Is there a gap in a qubit chain with the move 011 ↔ 101?

Each site of an infinite chain has the states |0⟩, |1⟩, and H = Σhᵢ, where hᵢ acts on 3 consecutive sites as P₁ + (1/2)P₂, with orthogonal projectors on
P₁: |011⟩ + 3|101⟩
P₂: |000⟩
Bound Δ, the infimum of the positive spectrum over all finite defects and domain walls between zero-energy states.

All bounds are rounded outwards (lower ones down, upper ones up). The percentage width comes from the printed bounds.

The moves conserve the count N(1). Up to period 3, the repeating patterns on which no term acts are 1 and 001.

Upper bounds. H maps a finite defect in such patterns only to other shapes and positions of it, and any positive level among these is at least Δ (z is the Bloch phase per step, tried at ±1). A search of hundreds of defects for low levels gave these examples:
- …111 001 010010… and …111 0001 100100… form a closed class, which stays in place. On it 10H = [[9,3], [3,6]]. Here the lowest level is (15 − 3√5)/20 ≤ 0.4146.
- …111 0 111… only hops, in steps of 1. On it 10H = 10 + 3z + 3z⁻¹. At z = −1 this is 2/5.
- …001001 100100…, …010010 1 010010…, …100100 011 010010…, …100100 0101 100100… and …100100 0011 100100… form a closed class, which stays in place. On it 10H = [[1,3,0,0,0], [3,18,3,0,0], [0,3,15,3,0], [0,0,3,15,3], [0,0,0,3,11]]. Here the lowest level is at most 0.04670.
- …111 00 111… reaches more than 1000 shapes. Keeping 3, 10, 40, 200, 1000 of them, always adding the narrowest neighbour (widths up to 4, 11, 41, 201, 1001), and minimizing ⟨H²⟩/⟨H⟩, which ignores zero modes, gives Δ ≤ 0.0514, 0.045413, 0.045413, 0.045413, 0.045413, the last at z = 1.

On 4 sites, h₁+h₂ splits the strings on which it acts into connected classes:
0000: 1
0001 (and 1 more with this spectrum): 1/2
0011 0101 (and 1 more with this spectrum): [[1,3], [3,9]]/10, eigenvalues 0, 1
0111 1011 1101: [[1,3,0], [3,10,3], [0,3,9]]/10, eigenvalues 0, 7/10, 13/10

On 5 sites, h₁+h₂+h₃ has these classes:
00000: 3/2
00001 (and 1 more with this spectrum): 1
00010 (and 3 more with this spectrum): 1/2
00011 00101: [[6,3], [3,9]]/10, characteristic polynomial 20x² − 30x + 9, eigenvalues (15 − 3√5)/20, (15 + 3√5)/20
00110 01010 (and 1 more with this spectrum): [[1,3], [3,9]]/10, eigenvalues 0, 1
00111 01011 01101 10011 10101: [[1,3,0,0,0], [3,10,3,0,0], [0,3,10,0,3], [0,0,0,1,3], [0,0,3,3,18]]/10, characteristic polynomial x(10000x⁴ − 40000x³ + 50100x² − 20200x + 829), eigenvalues 0, 0.0461, 0.717, 1.28, 1.95
01110 10110 11010: [[1,3,0], [3,10,3], [0,3,9]]/10, eigenvalues 0, 7/10, 13/10
01111 10111 11011 11101: [[1,3,0,0], [3,10,3,0], [0,3,10,3], [0,0,3,9]]/10, characteristic polynomial x(x − 1)(50x² − 100x + 41), eigenvalues 0, (10 − 3√2)/10, 1, (10 + 3√2)/10

Lower bounds. Let εₘ be the least nonzero level of m consecutive terms with open ends. Terms more than 2 apart commute, so their products are ≥ 0, and ‖h‖ ≤ 1. Squaring the block and adding its translates, as Knabe did, then gives Δ ≥ (mεₘ − 2²)/(m − 2), which no length below makes positive. More flexibly, a semidefinite program makes Σᵢⱼhᵢhⱼ/(m − |i − j|) − γΣhᵢ/m + Y⊗1 − 1⊗Y ≥ 0 on the block, where Y acts on the excited states of m − 1 terms, within each class of strings that they connect. Over all translates Y cancels and only distant products are missing, so H² ≥ γH and Δ ≥ γ.
m | largest matrix | εₘ ≥ | in the class of | unknowns in Y | γ | seconds
3 | 5 | 0.0461 | 00111 | 8 | fails (≈ −0.91) | 0.02
4 | 9 | 0.0453 | 000111 | 31 | fails (≈ −0.90) | 0.04
5 | 14 | 0.0450 | 0001111 | 107 | 0.0234 | 0.2
6 | 28 | 0.0450 | 00011110 | 366 | 0.0426 | 0.4
7 | 48 | 0.0450 | 000111100 | 1200 | 0.04506 | 2
8 | 90 | 0.0450 | 0001111001 | 4036 | 0.045372 | 18
9 | 165 | 0.0450 | 00011110010 | – | not run | 0.4

What mattered at m = 7. Each version of that inequality is limited by a worst block state (uncertified), whose products at distance 0, 1, … add up to about the best γ, in units of its energy. With Y = 0 it has <1, 49, 1, 50, ≈0, ≈0, ≈0% of its energy on successive terms, whereas Y forces equal shares.
version | % of its energy in the leading parts of h | products by distance | γ
Y = 0 | P₁: 100, the rest: <1 | 1.000, −0.012, −1.322, ≈0, ≈0, ≈0, ≈0 | none
no products beyond distance 2 | P₁: 100 | 1.000, −0.196, −0.903 | none
full | P₁: 100 | 1.0000, −0.1102, −0.8486, 0.0036, 0.0002, ≈0, ≈0 | 0.04506

So 0.045372 ≤ Δ ≤ 0.045413, a width of 0.090% of the upper bound.